Bound states of a waveguide link with two leads

· · · A B · ·
C D E F G H I
· · J · · · ↓
K L M N · · ·
↓ · · · · · ·

The lettered columns are 1, 3, 1, 1, 2, 3 and 3 wide, and the rows, from the top, 1, 2, 2 and 2 high. Each arrow continues its row or column to infinity. With hard walls, bound the eigenvalues λₙ of −∇² below the continuum.

Bounds are rounded outwards (lower ones down, upper ones up).

The leads are 1 and 3 wide, so the continuum's edge is π²/9 = 1.096623. Cutting off the leads and separating these pieces, with Neumann conditions on all sides that aren't entirely wall, can only lower any level that lies below the edge:

piece | size | hard on | levels/π²
ABFG | 3×3 | bottom, top | too high: 0 + (1/3)² = 1/9
CDE | 5×2 | left, top | (1/10)² + (1/4)² = 29/400; too high: (3/10)² + (1/4)² = 61/400
H, L | 3×2 | bottom, top | too high: 0 + (1/2)² = 1/4
I | 3×2 | right, top | (1/6)² + (1/4)² = 13/144; too high: (1/2)² + (1/4)² = 5/16
J | 1×2 | left, right | too high: 1 + 0 = 1
K | 1×2 | left, top | too high: (1/2)² + (1/4)² = 5/16
MN | 2×2 | right, bottom | too high: (1/4)² + (1/4)² = 1/8

With two values below 1/9, at most two levels lie there. Hard walls around ABFG give 2/9, too high to show binding.

Hersch's method gives each shared border its own number p, and adds p∫ψ² over that border to the energy on one side and −p∫ψ² on the other, which changes nothing in total. Each rectangle then separates into intervals with these Robin coefficients at their ends (∞ at walls, 0 at leads), and the lettered part's energy is at least the lowest rectangle's level. The table gives each interval's two coefficients and its ground state, with rounded constants and coordinates measured within the rectangle, and adds up the exact levels, each rounded down.

cell | x ends: ground state | y ends: ground state | level ≥
A | (∞, −0.7): sin(0.921x) | (−0.8, ∞): sin(0.759(1−y)) | 0.847 + 0.576 = 1.423
B | (0.7, ∞): sin(1.07(2−x)) | (−0.9, ∞): sin(0.542(1−y)) | 1.153 + 0.294 = 1.447
C | (∞, −1.3): sinh(0.978x) | (∞, ∞): sin(πy/2) | −0.956 + 2.467 = 1.511
D | (1.3, −1): sinh(0.999x + 1.0) | (∞, ∞): sin(πy/2) | −0.999 + 2.467 = 1.468
E | (1, −0.8): sinh(0.751x + 0.97) | (2.9, ∞): sin(1.35(2−y)) | −0.564 + 1.829 = 1.265
F | (0.8, −0.4): sin(0.266x + 0.32) | (∞, 0.8): sin(1.10y) | 0.070 + 1.209 = 1.279
G | (0.4, −0.2): sin(0.133x + 0.32) | (∞, 0.9): sin(1.12y) | 0.017 + 1.261 = 1.278
H | (0.2, −1): cosh(1.00x + 0.20) | (∞, ∞): sin(πy/2) | −1.007 + 2.467 = 1.460
I | (1, ∞): sin(0.819(3−x)) | (0, ∞): cos(πy/4) | 0.670 + 0.616 = 1.286
J | (∞, ∞): sin(πx) | (0.8, −2.9): cosh(2.90y + 0.28) | 9.869 − 8.411 = 1.458
K | (∞, −0.7): sin(0.921x) | (0, ∞): cos(πy/4) | 0.847 + 0.616 = 1.463
L | (0.7, −1): cosh(1.00x + 0.87) | (∞, ∞): sin(πy/2) | −1.002 + 2.467 = 1.465
M | (1, 1.3): cos(1.38x − 0.63) | (∞, −0.8): sinh(0.713y) | 1.908 − 0.508 = 1.400
N | (−1.3, ∞): sinh(0.978(1−x)) | (∞, ∞): sin(πy/2) | −0.956 + 2.467 = 1.511

The lowest is 1.265, which clears the edge.

Cut each lead off. A hard wall at the cut raises the levels. A Robin wall with the coefficient κ = √(t − ε), where t is that lead's threshold, can only lower any level that lies below the energy ε. With ε at the edge, finite elements (Lehmann–Goerisch from below, Ritz from above) bracket the count:

lead kept, in widths | Robin levels ≥ | hard levels ≤ | count | time
0 | 1.408 | 1.710 | 0 | 0.5 s
1/2 | 1.228 | 1.689 | 0 | 0.3 s
3/2 | 1.141 | 1.284 | 0 | 0.4 s

So no level lies below the edge.